16 strictly correlated electrons in a harmonic dot

In the continuous plane, 16 electrons have the angle-averaged density ρ of oscillator orbitals of unit length. By radial nodes and angular momentum, the occupations are 2 in (0, 0), 4 in (0, 1), 2 in (1, 0), 4 in (0, 2) and 4 in (1, 1). Pairs at distance d repel with w = 1/d. V is the least mean repulsion of any plan, a joint distribution of the 16 positions with density ρ.

Bounds on V and on integrals are rounded outwards (lower ones down, upper ones up), and percentages come from the printed numbers unless stated otherwise. The tangent's constant term is rounded down.

For a closed-form bound, project each position stereographically to a unit vector X in three dimensions, with r = 1.3 on the equator. Then 1/d = cc′/|X − X′| for c² = 2.6/(1.69 + r²). By its tangent in |X − X′|² near 1.45², 1/|X − X′| is at least 0.7064 + 0.328 X·X′. The pair sums are squares of Σc and ΣcX less self-terms, and a mean square is at least the squared mean. With ∫ρc ≥ 13.36, ∫ρc² ≤ 11.79 and |∫ρcX| ≥ 0.83, this gives V ≥ ½[0.7064(13.36² − 11.79) + 0.328(0.83² − 11.79)] ≥ 57.0.

Upper bounds. The mean number N(r) within r is 1, 2, … at r = 0.482, 0.674, 0.829, 0.969, 1.10, 1.24, 1.37, 1.50, 1.63, 1.75, 1.88, 2.01, 2.16, 2.33, 2.58. Cut ρ into 1600 thin annuli of equal weight, deal them into 100 equally likely configurations, optimize each one's angles and rotate it at random. Placing electrons at N(r) = t, 1 + t, 2 + t, … for 0 < t < 1 gives V ≤ 66.147, the zigzag t, 2 − t, 2 + t, 4 − t, 4 + t, … gives 66.079, and annealing the deal gives 66.018 (6 s).

Lower bounds. Suppose w ≥ g = u(r) + u(r′) + Σ_{l≤L} K_l(r, r′) cos lθ at all radii and mutual angles θ, where each kernel K_l is positive semidefinite. Summed over all pairs and self-pairs, its term is a sum of squared multipole moments, which average at least those of ρ (zero for l > 0). So V ≥ 15∫ρu + ½∬ρρK₀ − ½Σ∫ρK_l(r, r). A semidefinite program finds g in 20 radial splines, and interval arithmetic checks it everywhere, lowering it slightly where needed. Gaps to the best plan are relative to its repulsion:
L | unknowns | V ≥ | gap | time | g at r = r′ = 1.5
0 | 210 | 44.787 | 32% | 5 s | 0.333
1 | 420 | 57.587 | 13% | 5 s | 0.470 + 0.206 cos θ
2 | 630 | 62.476 | 5.4% | 5 s | 0.551 + 0.321 cos θ + 0.104 cos 2θ
3 | 840 | 64.560 | 2.2% | 7 s | 0.604 + 0.401 cos θ + 0.168 cos 2θ + 0.057 cos 3θ
4 | 1050 | 65.454 | 0.85% | 9 s | 0.642 + 0.461 cos θ + 0.216 cos 2θ + 0.095 cos 3θ + 0.032 cos 4θ
6 | 1470 | 65.940 | 0.12% | 11 s | 0.682 + 0.527 cos θ + 0.270 cos 2θ + 0.138 cos 3θ + 0.066 cos 4θ + 0.028 cos 5θ + 0.008 cos 6θ
8 | 1890 | 65.964 | 0.082% | 18 s | 0.689 + 0.539 cos θ + 0.280 cos 2θ + 0.148 cos 3θ + 0.074 cos 4θ + 0.033 cos 5θ + 0.012 cos 6θ + 0.003 cos 7θ
12 | 2730 | 65.966 | 0.079% | 32 s | 0.689 + 0.538 cos θ + 0.279 cos 2θ + 0.147 cos 3θ + 0.073 cos 4θ + 0.033 cos 5θ + 0.012 cos 6θ + 0.003 cos 7θ
Terms of g under 0.0005 in size are left out.

So 65.966 ≤ V ≤ 66.018. What follows is uncertified. In the best plan, multipole fluctuations account for 4% of the unrounded gap (l = 0), 7% (l = 1), 4% (l = 2), 5% (l = 3), 2% (l = 4), 5% (l = 5) and 2% (l = 6). The rest is any other l, w − g on the plan's pairs, and discretization.

The bound's derivative approximates the Kantorovich potential v = δV/δρ; a trap −v would balance the repulsion. The last three columns are averages over the best plan, for an electron at r and for the count within r:
r | N(r) | ρ | v − v(3) | r² × outward force | distance to nearest neighbour | count's variance
0.22 | 0.20 | 1.3 | 6.84 | 0.04 | 0.87 | 0.2
0.38 | 0.61 | 1.4 | 6.70 | 0.16 | 0.90 | 0.2
0.71 | 2.22 | 1.4 | 6.16 | 1.09 | 0.89 | 0.4
0.95 | 3.86 | 1.2 | 5.58 | 2.41 | 0.86 | 0.5
1.2 | 5.72 | 1.0 | 4.87 | 4.34 | 0.91 | 0.3
1.4 | 7.23 | 0.87 | 4.25 | 6.31 | 0.97 | 0.6
1.6 | 8.78 | 0.78 | 3.60 | 8.40 | 1.0 | 0.3
1.8 | 10.36 | 0.70 | 2.96 | 10.40 | 1.1 | 0.7
2 | 11.90 | 0.58 | 2.34 | 11.87 | 1.2 | 0.8
2.3 | 13.82 | 0.37 | 1.50 | 13.70 | 1.3 | 0.8
2.7 | 15.33 | 0.14 | 0.564 | 14.97 | 1.5 | 0.4
3 | 15.78 | 0.048 | 0 | 15.43 | 1.7 | 0.2

How closely the rounded series for g follow w at r = r′ = 1.5 (rounded and not yet lowered, they can slightly exceed it):
θ | w | L = 1 | L = 2 | L = 4 | L = 12
15° | 2.554 | 0.669 | 0.951 | 1.358 | 1.598
30° | 1.288 | 0.648 | 0.881 | 1.133 | 1.215
45° | 0.871 | 0.616 | 0.778 | 0.869 | 0.871
60° | 0.667 | 0.573 | 0.660 | 0.654 | 0.665
75° | 0.548 | 0.523 | 0.544 | 0.523 | 0.548
90° | 0.471 | 0.470 | 0.447 | 0.458 | 0.471
105° | 0.420 | 0.417 | 0.378 | 0.419 | 0.420
120° | 0.385 | 0.367 | 0.339 | 0.383 | 0.385
150° | 0.345 | 0.292 | 0.325 | 0.335 | 0.345
180° | 0.333 | 0.264 | 0.334 | 0.334 | 0.332

Each program's dual is a relaxed pair distribution. In any plan 16 + 2⟨Σ_{i<j} cos lθ⟩ is a mean square, but these distributions need to keep it nonnegative only for l ≤ L:
l | L = 1 | L = 2 | L = 4 | L = 12 | plan
1 | 0.1 | 0.1 | 0.2 | 0.1 | 0.1
2 | −216 | 0.8 | 1.1 | 1.5 | 1.8
3 | 60 | −204 | 0.4 | 1.1 | 0.4
4 | 233 | 73 | 7 | 1.0 | 2.0
5 | −52 | 36 | −153 | 13 | 12
6 | −177 | 199 | 94 | 8 | 5